Frustrating spins 1/2 on a 10-site fragment of the face-centred cubic lattice

All 10 sites have spin s = 1/2. H = Σ J Sᵢ·Sⱼ over 19 bonds:
J = 1 on 1–2, 1–4, 2–3, 2–8, 4–5, 4–8, 6–7, 7–8, 7–9, 8–10
J = x on 1–3, 1–5, 2–4, 2–7, 3–5, 3–8, 4–7, 5–8, 6–9
As x rises from 0, bound the first point x* at which the ground state's total spin changes.

Bounds are rounded outwards (lower ones down, upper ones up), and the intercepts and slopes of the states' lines are rounded up. Percentages come from the printed bounds.

Write H = A + xB. For x ≤ 0, Lieb–Mattis applies to the sublattices {1,3,5,6,8,9} and {2,4,7,10}, of spins 6×1/2 = 3 and 4×1/2 = 2, so S = 1. Let E be the lowest energy with S = 1, and F that of the other 5 sectors. Certified diagonalization (<0.1 s) gives, at x = 0:
S | multiplets | energy ≥ | slope ⟨B⟩ ≤
0 | 42 | −3.967 | 1.294
1 | 90 | −4.057 | 1.614
2 | 75 | −3.518 | 1.743
3 | 35 | −2.123 | 1.813
4 | 9 | −0.345 | 1.815
The one sector left out has energy ≥ 2.499.

Split B into solvable pieces, with S(…) summing spins:
  0.5 S(1,8)·S(3,5) ≥ −0.5×1×(1 + 1) = −1
  0.25 S(1,3,5)² ≥ 0.25×(1/2)×(3/2) = 0.1875
  0.5 S(2,4,7)² ≥ 0.5×(1/2)×(3/2) = 0.375
  0.25 S(3,5,8)² ≥ 0.25×(1/2)×(3/2) = 0.1875
  S₆·S₉ ≥ −(1/2)×(1/2 + 1) = −0.75
Pairs in several pieces get their full J: 2×0.5 = 1 on 1–3, 3–5, 3–8. Subtract the squares' s(s+1) terms, 3×0.75 = 2.25. So B ≥ −1 + 0.1875 + 0.375 + 0.1875 − 0.75 − 2.25 = −3.25. By Weyl, F ≥ −3.967 − 3.25x while E's state at x = 0 gives E ≤ −4.056 + 1.614x, so x* ≥ 0.089/4.864 ≥ 0.0182.

E and F are concave, so they lie above their chords and below their states' lines ⟨A⟩ + x⟨B⟩. The spin holds while one of E's lines is under F's chords, and has changed once one of F's lines is under E's chords. A coarse scan first finds the spin changed at x = 1, so start there.
x = 1: E ≥ −4.065 with line −1.79 − 2.273x, and F ≥ −4.315 (S = 0) with line −2.011 − 2.302x.
  −4.056 + 1.614x minus F's chord is −0.089 at 0 and 1.873 at 1, so x* ≥ 1×0.089/1.962 ≥ 0.045.
  −2.011 − 2.302x minus E's chord is 2.046 at 0 and −0.248 at 1, so x* ≤ 1×2.046/2.294 ≤ 0.90.
x = 0.5: E ≥ −3.61 with line −3.289 − 0.638x, and F ≥ −3.603 (S = 0) with line −3.39 − 0.423x.
  −4.056 + 1.614x minus F's chord is −0.089 at 0 and 0.354 at 0.5, so x* ≥ 0.5×0.089/0.443 ≥ 0.10.
  −2.011 − 2.302x minus E's chord is 0.448 at 0.5 and −0.248 at 1, so x* ≤ 0.5 + 0.5×0.448/0.696 ≤ 0.83.
x = 0.3: E ≥ −3.643 with line −3.964 + 1.073x, and F ≥ −3.648 (S = 0) with line −3.883 + 0.788x.
  −4.056 + 1.614x minus F's chord is −0.089 at 0 and 0.0762 at 0.3, so x* ≥ 0.3×0.089/0.1652 ≥ 0.16.
  −3.883 + 0.788x minus E's chord is 0.174 at 0 and −0.0036 at 0.3, so x* ≤ 0.3×0.174/0.1776 ≤ 0.30.
x = 0.2: E ≥ −3.762 with line −4.022 + 1.304x, and F ≥ −3.737 (S = 0) with line −3.933 + 0.988x.
  [0, 0.2] is safe: at worst, at 0.2, −3.761 < −3.737.
  −3.964 + 1.073x minus F's chord is −0.0124 at 0.2 and 0.0059 at 0.3, so x* ≥ 0.2 + 0.1×0.0124/0.0183 ≥ 0.267.
  −3.883 + 0.788x minus E's chord is 0.0366 at 0.2 and −0.0036 at 0.3, so x* ≤ 0.2 + 0.1×0.0366/0.0402 ≤ 0.292.
x = 0.28: E ≥ −3.6645 with line −3.9791 + 1.124x, and F ≥ −3.6636 (S = 0) with line −3.8958 + 0.8298x.
  [0.2, 0.28] is safe: at worst, at 0.28, −3.6643 < −3.6636.
  −3.9791 + 1.124x minus F's chord is −0.00078 at 0.28 and 0.0061 at 0.3, so x* ≥ 0.28 + 0.02×0.00078/0.00688 ≥ 0.2822.
  −3.8958 + 0.8298x minus E's chord is 0.001044 at 0.28 and −0.00386 at 0.3, so x* ≤ 0.28 + 0.02×0.001044/0.004904 ≤ 0.2843.
x = 0.285: E ≥ −3.6589 with line −3.9756 + 1.1114x, and F ≥ −3.6595 (S = 0) with line −3.8928 + 0.8193x.
  −3.9756 + 1.1114x minus F's chord is −0.000808 at 0.28 and 0.000649 at 0.285, so x* ≥ 0.28 + 0.005×0.000808/0.001457 ≥ 0.2827.
  −3.8958 + 0.8298x minus E's chord is 0.001044 at 0.28 and −0.000407 at 0.285, so x* ≤ 0.28 + 0.005×0.001044/0.001451 ≤ 0.2836.

So 0.2827 ≤ x* ≤ 0.2836. The width is 0.32% of the lower end, and Weyl's bound reached 6.4% of that end. To first order in x, S = 0 would cross at (−3.967 + 4.057)/(1.614 − 1.294) ≈ 0.281. Classical spins start to cant near 0.152. Further diagonalization finds a ground state with S = 0 at x = 0.285; S = 1 at x = 0.5; S = 0 at x = 1 and 1.5; S = 1 at x = 2, 3, 5 and 10.